How a potential on N1 polarizes the rest of imidazol-2-one

Imidazol-2-one, C₃H₄N₂O, is the planar ring NH–C(O)–NH–CH–CH, numbered 1 to 5 in that order, with O6 on C2. The ring atoms lie on a circle in the yz plane, with z pointing from its centre to C2 and numbers increasing from +z towards +y, and outside bonds are radial. Its bonds, and their symmetric copies, are N1–C2 = 1.39, N3–C4 = 1.39, C4–C5 = 1.36, C2–O6 = 1.22, N–H = 1.01 and C–H = 1.09 Å. Ĥ is the Coulomb Hamiltonian of 8 π electrons (36 more are frozen) in 6 orbitals: π₁² π₂² π₃² π₄² of Hartree–Fock (RHF) in cc-pVDZ, and the 2 virtual π combinations closest to the STO-3G space. Its rounded integrals define a finite-basis problem, not the continuum one. Energies are in Eh, with totals counted from E(RHF) = −299.720 Eh. The Fock levels are π₁ −0.631 (26% on C2), π₂ −0.471 (52% on O6), π₃ −0.459 (45% each on N1 and N3), π₄ −0.296 (27% each on C4 and C5), π₅ 0.296 (45% each on C4 and C5) and π₆ 0.319 (59% on C2). Percentages are uncertified weights of orbitals on atoms and, below, of vectors in excitations i → a of the RHF determinant (only the largest are listed).

ψ is the lowest of 57 ¹A₁ states (in C₂v), with energy E₀. Let O_b be the number of π electrons on atom b, in Löwdin-orthogonalized projections of the valence STO-3G functions. Adding −εO_a to Ĥ, where a is N1, changes ⟨O_b⟩ by εR_b to first order. Bound R_b, first when b is N3. Bounds are rounded outwards. Widths are taken from the printed bounds; other table entries, intermediate steps and diagnostics use unrounded values.

As an exception, the self-response's ratio to the uncoupled one comes from the printed numbers. Its range is rounded outwards.

R_b = 2⟨f|K⁻¹|g⟩, where K = Ĥ − E₀, and f and g are the parts of O_aψ and O_bψ orthogonal to ψ. An untimed diagonalization, then verified, supplies ψ and the gap in K ⪰ Δ for each symmetry in which f has a part:
symmetry | states | lowest state | Δ | f consists of | ‖f‖ | ‖g‖ | ⟨f, g⟩
¹A₁ | 56 | 84% π₄ → π₆ | 0.371 | 37% π₃ → π₅ and 33% π₁ → π₆ | 0.3415 | 0.3415 | 0.1166
¹B₂ | 48 | 72% π₄ → π₅ | 0.375 | 63% π₃ → π₆ and 19% π₁ → π₅ | 0.3366 | 0.3366 | −0.1133

For any x and y, with residuals r = f − Kx and s = g − Ky, J = ⟨f, y⟩ + ⟨x, s⟩ is off by ⟨r|K⁻¹|s⟩. As ‖2K⁻¹ − 1/Δ‖ ≤ 1/Δ, R_b lies in 2J + (⟨r, s⟩ ± ‖r‖‖s‖)/Δ, summed over symmetries (Barnsley–Robinson). With x = y = 0 this is (0.1166 ± 0.3415×0.3415)/0.371 + (−0.1133 ± 0.3366×0.3366)/0.375 ≈ [−0.61, 0.63]. Taking x = f/ω, with f's mean excitation energy ω = 0.512 and 0.531, and y likewise, gives 0.0290 + (0.008945 ± 0.09458×0.09458)/0.371 + (−0.003708 ± 0.06089×0.06089)/0.375 ≈ [0.009, 0.078]. Later rows make J stationary in larger spaces: the span of O_cψ over all atoms c, or excitations of the determinant. Widths are relative to the uncertified R_b = 0.0501.
x and y | dimension | ms | 2J | centre shift | ± | R_b | relative width | R_a
x = y = 0 | 0 | 2 | 0 | 0.012 | 0.616 | [−0.61, 0.63] | 2480% | [0.00, 1.24]
x ∝ f, y ∝ g | 2 | 2 | 0.029 | 0.0142 | 0.034 | [0.009, 0.078] | 138% | [0.882, 0.951]
span of all O_cψ | 5 | 3 | 0.0346 | 0.0109 | 0.0281 | [0.017, 0.074] | 114% | [0.891, 0.948]
singles | 8 | 2 | 0.035 | 0.013 | 0.265 | [−0.22, 0.32] | 1080% | [0.74, 1.28]
up to doubles | 44 | 2 | 0.053 | 3×10⁻⁶ | 0.113 | [−0.07, 0.17] | 479% | [0.85, 1.09]
up to triples | 84 | 2 | 0.05 | 0.0003 | 0.0126 | [0.037, 0.063] | 52% | [0.916, 0.942]

2J is no bound off the diagonal: it is too high in the row 'up to doubles' and too low in 'x ∝ f, y ∝ g'. The 5 vectors made from the correlated ψ give an interval 4.2 times narrower than the 44 excitations of the determinant.

For all atoms, beside the uncertified sum over uncoupled RHF orbitals:
b | bonds from N1 | ⟨f, g⟩ | uncoupled | x ∝ f, y ∝ g | span of all O_cψ | up to triples | first of all the trial spaces to fix the sign
N1 | 0 | 0.2299 | 0.643 | [0.882, 0.951] | [0.891, 0.948] | [0.916, 0.942] | x ∝ f, y ∝ g
C2 | 1 | −0.1042 | −0.250 | [−0.401, −0.330] | [−0.396, −0.333] | [−0.381, −0.360] | x ∝ f, y ∝ g
C5 | 1 | −0.0760 | −0.090 | [−0.282, −0.228] | [−0.275, −0.228] | [−0.261, −0.244] | x ∝ f, y ∝ g
N3 | 2 | 0.0033 | −0.010 | [0.009, 0.078] | [0.017, 0.074] | [0.037, 0.063] | x ∝ f, y ∝ g
C4 | 2 | −0.0168 | −0.146 | [−0.132, −0.077] | [−0.130, −0.082] | [−0.116, −0.099] | x ∝ f, y ∝ g
O6 | 2 | −0.0362 | −0.148 | [−0.271, −0.197] | [−0.269, −0.218] | [−0.263, −0.235] | x ∝ f, y ∝ g

Alternation of the sign with the number of bonds provably fails at C4 and O6. The uncoupled estimate has the wrong sign at N3. By the best bounds on R_a, the self-response is 1.42 to 1.47 times the uncoupled one.